Two qubits with XX coupling, and two modes with bond coupling

With Pauli matrices X, Y, Z and untruncated oscillators a and b, in units of a's quantum,
H = 1.5(Z₁ + Z₂) − 0.5X₁X₂ + a†a + 1.5b†b + 0.4X₁X₂(a + a†) + 0.3X₁X₂(b + b†).
Bound the ground energy E from below, by sums of squares and by constraints on the ground state's moments.

Bounds are rounded outwards (lower ones down, upper ones up). Gaps and percentages come from the printed numbers, unless stated otherwise.

H is real and commutes with Z₁Z₂ and the relabelling (2 → 1, 1 → 2). A Ritz state with up to 6 quanta gives E ≤ −3.08227739, which is S ≈ 0.0409 below the uncoupled level at −3.0414. Dropping the squares A†A with A = 0.4X₁X₂ + a and 1.5A†A with A = 0.2X₁X₂ + b leaves −0.22 + 1.5(Z₁ + Z₂) − 0.5X₁X₂, so E ≥ −3.2614, a gap of 4.4 S.

Any other squares A†A may be dropped too, if what remains acts on the qubits alone. Letting A combine a, a†, b, b† and qubit operators of the same symmetry gives −3.08267, closing 99.8% of that gap. No single further pair of terms, a symmetrized Pauli operator times a lowering and a raising operator, gains much.

Pruned and rounded, such a certificate is H = R + Σ Qᵢⱼvᵢ†vⱼ, with Q positive semidefinite and given by its lower triangle:
v = (Z₁ + Z₂, X₁X₂, i(X₁Y₂ + Y₁X₂), Y₁Y₂, a, a†, b, b†),
Q = [0.012; 0.063, 0.784; −0.062, −0.434, 0.377; −0.058, −0.104, 0.316, 0.512; −0.015, 0.309, −0.084, 0.075, 0.98; 0.015, 0.091, −0.084, −0.075, 0, 0.02; −0.01, 0.236, −0.059, 0.052, −0.013, −0.003, 1.49; 0.01, 0.064, −0.059, −0.052, 0.003, 0.013, 0, 0.01].
Expanding reproduces H's terms with oscillators, for example:
X₁X₂a: 0.309 + 0.091 = 0.4
X₁X₂b: 0.236 + 0.064 = 0.3
a†a: 0.98 + 0.02 = 1
b†b: 1.49 + 0.01 = 1.5
Z₁a: −0.015 + 0.015 = 0
Z₁b: −0.01 + 0.01 = 0
iX₁Y₂a: 0.084 − 0.084 = 0
Y₁Y₂a: 0.075 − 0.075 = 0
iX₁Y₂b: 0.059 − 0.059 = 0
Y₁Y₂b: 0.052 − 0.052 = 0
What remains is R = −2.104 − 0.252X₁X₂ − 0.248Y₁Y₂ − 0.986Z₁Z₂, whose lowest eigenvalue gives E ≥ −3.094. This short version closes 93% of the first gap.

Allowing every A that is linear in the oscillators is the same as minimizing ⟨H⟩ over moments of degree 2 with all ⟨A†A⟩ ≥ 0, and gives −3.0822840. An eigenstate also has ⟨[H, O]⟩ = 0, which that optimum violates. For example, with shares from unrounded bounds:
[H, X₁X₂a²] = −0.8a − 2X₁X₂a² + 3i(X₁Y₂a² + Y₁X₂a²) has the mean 3.6e-4. Imposed alone, it closes under 1% of what is left.
[H, Y₁Y₂a²] = 0.8Z₁Z₂a − 3i(X₁Y₂a² + Y₁X₂a²) − 2Y₁Y₂a² has the mean −3.6e-4. Imposed alone, it closes under 1% of what is left.
A ground state has ⟨O†[H, O]⟩ ≥ 0 as well, since O cannot lower its energy. The cases that limit the fourth moments are
O = a²: ⟨0.8X₁X₂a†²a + 2a†²a²⟩ ≤ 0.
O = ab: ⟨0.3X₁X₂a†b†a + 0.4X₁X₂a†b†b + 2.5a†b†ab⟩ ≤ 0.
O = b²: ⟨0.6X₁X₂b†²b + 3b†²b²⟩ ≤ 0.

In the table O runs over the products whose commutator fits the degree, and ⟨Oᵢ†[H, Oⱼ]⟩ is a positive matrix. A row keeps the bound from a subset of its constraints if that came out higher.
constraints | moments | lower bound | gap/S | time
degree 2: squares | 50 | −3.0822840 | 1.6e-4 | 20 ms
and [H, O] | 50 | −3.0822798 | 5.9e-5 | 20 ms
and O†[H, O] | 50 | −3.0822798 | 5.9e-5 | 70 ms
degree 4: squares alone | 221 | −3.0822840 | 1.6e-4 | 0.1 s
and O†[H, O] for O = a², ab, b² | 221 | −3.08227741 | 4.9e-7 | 0.1 s
and [H, O] | 221 | −3.08227740* | 2.4e-7 | 0.2 s
and O†[H, O] | 221 | −3.08227740* | 2.4e-7 | 0.7 s
*Proved, but the solver was too inaccurate to tell whether these constraints give more.
Squares of degree 4 alone gain nothing, as their quartic terms cannot cancel. The solver's residuals are bounded with the ground state's ‖aᵏψ‖ ≤ 0.4ᵏ and ‖bᵏψ‖ ≤ 0.2ᵏ, which follow from taking those powers for O. Maximizing ⟨H⟩ under the last row's constraints gives E ≤ −3.0822773 with no trial state.

With ⟨H⟩ held below the Ritz bound, the sixth row encloses these moments of the equal mixture of ground states:
moment | first row's optimum (uncertified) | proved
⟨Z₁⟩ | −0.973 | [−0.9732, −0.9731]
⟨X₁X₂⟩ | 0.184 | [0.1842, 0.1843]
⟨X₁X₂a⟩ | −0.071 | [−0.0711, −0.0710]
⟨X₁X₂b⟩ | −0.047 | [−0.0466, −0.0465]
⟨a²⟩ | 0.028 | [0.0284, 0.0285]
⟨a†a⟩ | 0.009 | [0.0093, 0.0094]
⟨b†b⟩ | 0.003 | [0.0031, 0.0032]